Onsager's bound for 55 ions in an anisotropic harmonic trap

55 classical point ions move in three dimensions: 40 of kind A (charge q = 1) and 15 of kind B (charge q = 6). A pair at distance r has the energy qq′/r, and the trap gives each particle q(x² + 4y² + 9z²)/2. Enclose the lowest energy E₀.

Bounds are rounded outwards (lower ones down, upper ones up), and the balanced spring constants down. Gaps come from the printed bounds.

Onsager's idea is to smear each charge over a ball of radius a. By Newton's theorem that can only lower the repulsions, and it adds the self-energy 3q²/(5a). The result is a charged fluid, whose energy is convex in its density, so it can't lie below the fluid's equilibrium.

The fluid. A uniform ellipsoid with charge Q = 130 cancels the trap if its semi-axes have the product 3Q/14 = 195/7 and its depolarizing factors are 1/14, 2/7 and 9/14. The semi-axes X, Y, Z = 7.6802, 2.79661, 1.29698 balance spring constants of 0.99999, 3.99997, 8.99999, just below the true ones, which keeps the bound valid. Its energy is 0.9Q² R_F(X², Y², Z²) = 15210 × 0.270278 ≈ 4110.93, with Carlson's elliptic integral.

Smearing also raises a particle's trap energy by (7/5)qa². The two costs are least at a³ = (3/14)q, when the ball has the fluid's density, and then total 0.9q²/a. The table uses the unrounded a.
kind | a | cost each | cost in all
A | 0.5984 | 1.50399 | 60.16
B | 1.0874 | 29.79638 | 446.95
Subtracting 507.11 gives E₀ ≥ 3603.82.

The best of 300 numerical descents gives 3603.82 ≤ E₀ ≤ 3609.95. Smearing adds 24.15 to each of its second moments Σqx², which the table compares with the fluid's.
axis | fluid's edge | farthest particle | fluid's moment | crystal's | smeared crystal's
x | 7.68 | 7.10 | 1534 | 1503 | 1527
y | 2.80 | 2.35 | 203.3 | 178.0 | 202.2
z | 1.30 | 0.89 | 43.74 | 21.28 | 45.43

Overlapping balls account for 10.1% of the gap (uncertified, from unrounded values): 44 AA pairs within 1.20, the closest at 0.90 (0.8%); 91 AB pairs within 1.69, the closest at 1.36 (6.0%) and 18 BB pairs within 2.17, the closest at 1.81 (3.3%). The rest is the smeared crystal's energy above the fluid's. Relative to the correlation energy, 501.0, by which the crystal undercuts the 4110.93 of the fluid, the gap is 1.2%. Other shapes, each at its best size, do no better:
smearing | lower bound | gap
hollow spheres | 3578.5 | 6.3%
Gaussian clouds | 3586.6 | 4.7%
balls of one radius, 0.985 | 3581.0 | 5.8%

By the virial theorem the trap holds a third of E₀, so in any ground state its energy is between 1201.27 and 1203.32.